Quantum Max Cut on a graph with 6 vertices and 11 edges, with weights

On 6 qubits, hᵢⱼ = (1 − SWAPᵢⱼ)/2 projects on a singlet. Bound the top eigenvalue λ of Σ w hᵢⱼ over the 11 edges:
w = 2 on 3–4, 3–6, 4–6
w = 1 on 1–2, 1–5, 2–3, 2–4, 2–6, 3–5, 4–5, 5–6

Bounds are rounded outwards (lower ones down, upper ones up). Percentages come from the printed bounds, and the share of λ that the matching achieves is rounded down.

Any state's score bounds λ from below. A maximum cut, {1,4,6} | {2,3,5}, misses 2–3, 3–5, 4–6, and scores 10/2 as a product state. Singlets on the matching 1–2, 3–6, 4–5 leave 1/4 on the other edges, and score 4 + 10/4 = 6.5.

From above, a star of d edges has Σh ≤ (d+1)/2, so the positive parts of 2⟨h⟩ − 1 form a fractional matching. Its dual, yᵢ + yⱼ ≥ w with y = 1 on {1,3,4,6} (0 elsewhere), gives λ ≤ (14 + 4)/2 = 9.

Squares of Hermitian operators are nonnegative, and expand by h² = h and {hᵢⱼ, hᵢₖ} = (hᵢⱼ + hᵢₖ − hⱼₖ)/2. Images are under the 12 symmetries generated by (4 6), (3 4) and (2 5).
  (3 − 2(h₁₂ + h₁₅))² = 9 − 6(h₁₂ + h₁₅) − 2h₂₅, weight 28
  (5 − 2(h₂₃ + h₃₅) − 3(h₃₄ + h₃₆))² = 25 − 8(h₂₃ + h₃₅) − 10.5(h₃₄ + h₃₆) − 3(h₂₄ + h₂₆ + h₄₅ + h₅₆) − 2h₂₅ − 4.5h₄₆, weight 12, 3 images
  (3 − 2(h₃₄ + h₃₆ + h₄₆))² = 9 − 6(h₃₄ + h₃₆ + h₄₆), weight 5
The weighted sum is ≥ 0, with constant 28×9 + 3×12×25 + 5×9 = 1197. Dropping non-edges, each coefficient of −h should reach 168w:
  1–2, 1–5: 28×6 = 168
  2–3, 2–4, 2–6, 3–5, 4–5, 5–6: 12×8 + 2×12×3 = 168
  3–4, 3–6, 4–6: 2×12×10.5 + 12×4.5 + 5×6 = 336
So λ ≤ 1197/168 = 7.125.

Diagonalization certifies 6.99999 ≤ λ ≤ 7.00001. Measured from the lower end, the stars are 29% off and these squares 1.8%. At level k of a hierarchy, a semidefinite program finds the best sum of squares of degree-k polynomials in Paulis or swaps:
  Pauli level 1 (5 moments): λ ≤ 8.0001, 14% off
  swap level 1 (13 moments): λ ≤ 7.00001, <0.001% off
  Pauli level 2 (13 moments): λ ≤ 7.00001, <0.001% off
  swap level 2 (16 moments): λ ≤ 7.00001, <0.001% off

Total spin 3 scores 0. For each lower total spin S, the top eigenvalue, and its bound from swap level 1 with ⟨hS²⟩ = S(S+1)⟨h⟩ imposed:
  S = 2, irrep [5,1], dimension 6 − 1 = 5: 4; bound 4.001
  S = 1, irrep [4,2], dimension 15 − 6 = 9: 6; bound 6.001
  S = 0, irrep [3,3], dimension 20 − 15 = 5: 7; bound 7.001
Only S = 0 has a bound reaching λ.

By the printed squares alone, the matching achieves 6.5/7.125 ≥ 91.2% of λ.